The fourth gap of the optical superlattice −2.5 cos 4x − 2 cos 6x

An atom on the infinite line has H = −d²/dx² + V with V = −2.5 cos 4x − 2 cos 6x, of period π, in recoil units. Bound the gap between bands 4 and 5.

Bounds are rounded outwards (lower ones down, upper ones up). Percentages, and bounds on the gap for this V, come from the printed numbers.

V is even, so by Floquet theory gap n lies between the levels aₙ and bₙ that grow out of cos nx and sin nx. Here they are a₄ and b₄, of period π. Adding the amplitudes gives V ≥ v = −4.5.

a₄ is the third level among 1, cos 2x, cos 4x, …, where
V × 1 = −2.5 cos 4x − 2 cos 6x
V cos 2x = −1.25 cos 2x − cos 4x − 1.25 cos 6x − cos 8x
V cos 4x = −1.25 − cos 2x − 1.25 cos 8x − cos 10x
V cos 6x = −1 − 1.25 cos 2x − 1.25 cos 10x − cos 12x
V cos 8x = −cos 2x − 1.25 cos 4x − 1.25 cos 12x − cos 14x
Twice the mean of f(H − E)g, for f and g up to cos 8x, is the matrix

  [−2E, 0, −2.5, −2, 0]
  [0, 2.75 − E, −1, −1.25, −1]
  [−2.5, −1, 16 − E, 0, −1.25]
  [−2, −1.25, 0, 36 − E, 0]
  [0, −1, −1.25, 0, 64 − E]

At E = 16.235 its pivots in Gaussian elimination (exact in sign) are −32.5, −13.5, 0.0316, 18.1 and −0.599. As three are negative, min–max gives a₄ < 16.235. On the omitted waves H − E ≥ q² + v − E, where q ≥ 10 is the wave number. So the Schur complement is at least the matrix minus Σ uuᵀ/(q² + v − E), with u each wave's column of couplings. For the lower bound take E = 16.222:

omitted | u | denominator
cos 10x | (0, 0, −1, −1.25, 0) | 100 − 4.5 − 16.222 = 79.278
cos 12x | (0, 0, 0, −1, −1.25) | 144 − 4.5 − 16.222 = 123.278
cos 14x | (0, 0, 0, 0, −1) | 196 − 4.5 − 16.222 = 175.278

The entries that change are
(3, 3): −0.222 − 1/79.278 ≈ −0.234614
(3, 4): 0 − 1.25/79.278 ≈ −0.015767
(4, 4): 19.778 − 1.5625/79.278 − 1/123.278 ≈ 19.750179
(4, 5): 0 − 1.25/123.278 ≈ −0.010140
(5, 5): 47.778 − 1.5625/123.278 − 1/175.278 ≈ 47.759620

The pivots become −32.4, −13.5, 0.0323, 18.3 and 1.02. As only two are negative, a₄ ≥ 16.222.

b₄ is the second level among sin 2x, sin 4x, sin 6x, …, where
V sin 2x = 1.25 sin 2x + sin 4x − 1.25 sin 6x − sin 8x
V sin 4x = sin 2x − 1.25 sin 8x − sin 10x
V sin 6x = −1.25 sin 2x − 1.25 sin 10x − sin 12x
V sin 8x = −sin 2x − 1.25 sin 4x − 1.25 sin 12x − sin 14x
V sin 10x = −sin 4x − 1.25 sin 6x − 1.25 sin 14x − sin 16x
Up to sin 10x the matrix is

  [5.25 − E, 1, −1.25, −1, 0]
  [1, 16 − E, 0, −1.25, −1]
  [−1.25, 0, 36 − E, 0, −1.25]
  [−1, −1.25, 0, 64 − E, 0]
  [0, −1, −1.25, 0, 100 − E]

At E = 16.043 its pivots are −10.8, 0.0497, 19.8, 11.3 and −4.27. As two are negative, b₄ < 16.043. For the lower bound take E = 16.042:

omitted | u | denominator
sin 12x | (0, 0, −1, −1.25, 0) | 144 − 4.5 − 16.042 = 123.458
sin 14x | (0, 0, 0, −1, −1.25) | 196 − 4.5 − 16.042 = 175.458
sin 16x | (0, 0, 0, 0, −1) | 256 − 4.5 − 16.042 = 235.458

The entries that change are
(3, 3): 19.958 − 1/123.458 ≈ 19.9499
(3, 4): 0 − 1.25/123.458 ≈ −0.0101
(4, 4): 47.958 − 1.5625/123.458 − 1/175.458 ≈ 47.9396
(4, 5): 0 − 1.25/175.458 ≈ −0.0071
(5, 5): 83.958 − 1.5625/175.458 − 1/235.458 ≈ 83.9448

The pivots become −10.8, 0.0507, 19.8, 12.0 and 2.68. As only one is negative, b₄ ≥ 16.042.

So 0.179 ≤ a₄ − b₄ ≤ 0.193. With other numbers of waves in each sector:

waves | b₄ | a₄ | uncertainty/gap | time
3 | [16.037, 16.092] | [16.218, 16.267] | 58% | 3 ms
4 | [16.041, 16.055] | [16.219, 16.264] | 33% | 3 ms
5 | [16.042395, 16.042421] | [16.222, 16.235] | 7.2% | 3 ms
6 | [16.042395, 16.042407] | [16.223262, 16.223275] | 0.014% | 3 ms
7 | [16.04239614, 16.04239680] | [16.2232623, 16.2232717] | 0.0056% | 3 ms
8 | [16.04239615, 16.04239616] | [16.22326261, 16.22326321] | 0.00034% | 3 ms

The gap therefore lies in [0.18086645, 0.18086706].

Perturbatively, a₄ − b₄ is about twice the amplitude for scattering from wave number −4 to 4. Keeping only forward steps:
−4 → 0 → 4: (−1.25)×(−1.25)/16 ≈ 0.0977
Twice that is about 0.195, which is 1.08 times the true value.

Changing one amplitude:

amplitude of cos 6x | a₄ − b₄
2 | [0.180, 0.181]
0 | [0.193, 0.194]
−1 | [0.190, 0.191]
−2 | [0.180, 0.181]
−4 | [0.147, 0.148]
−6 | [0.102, 0.103]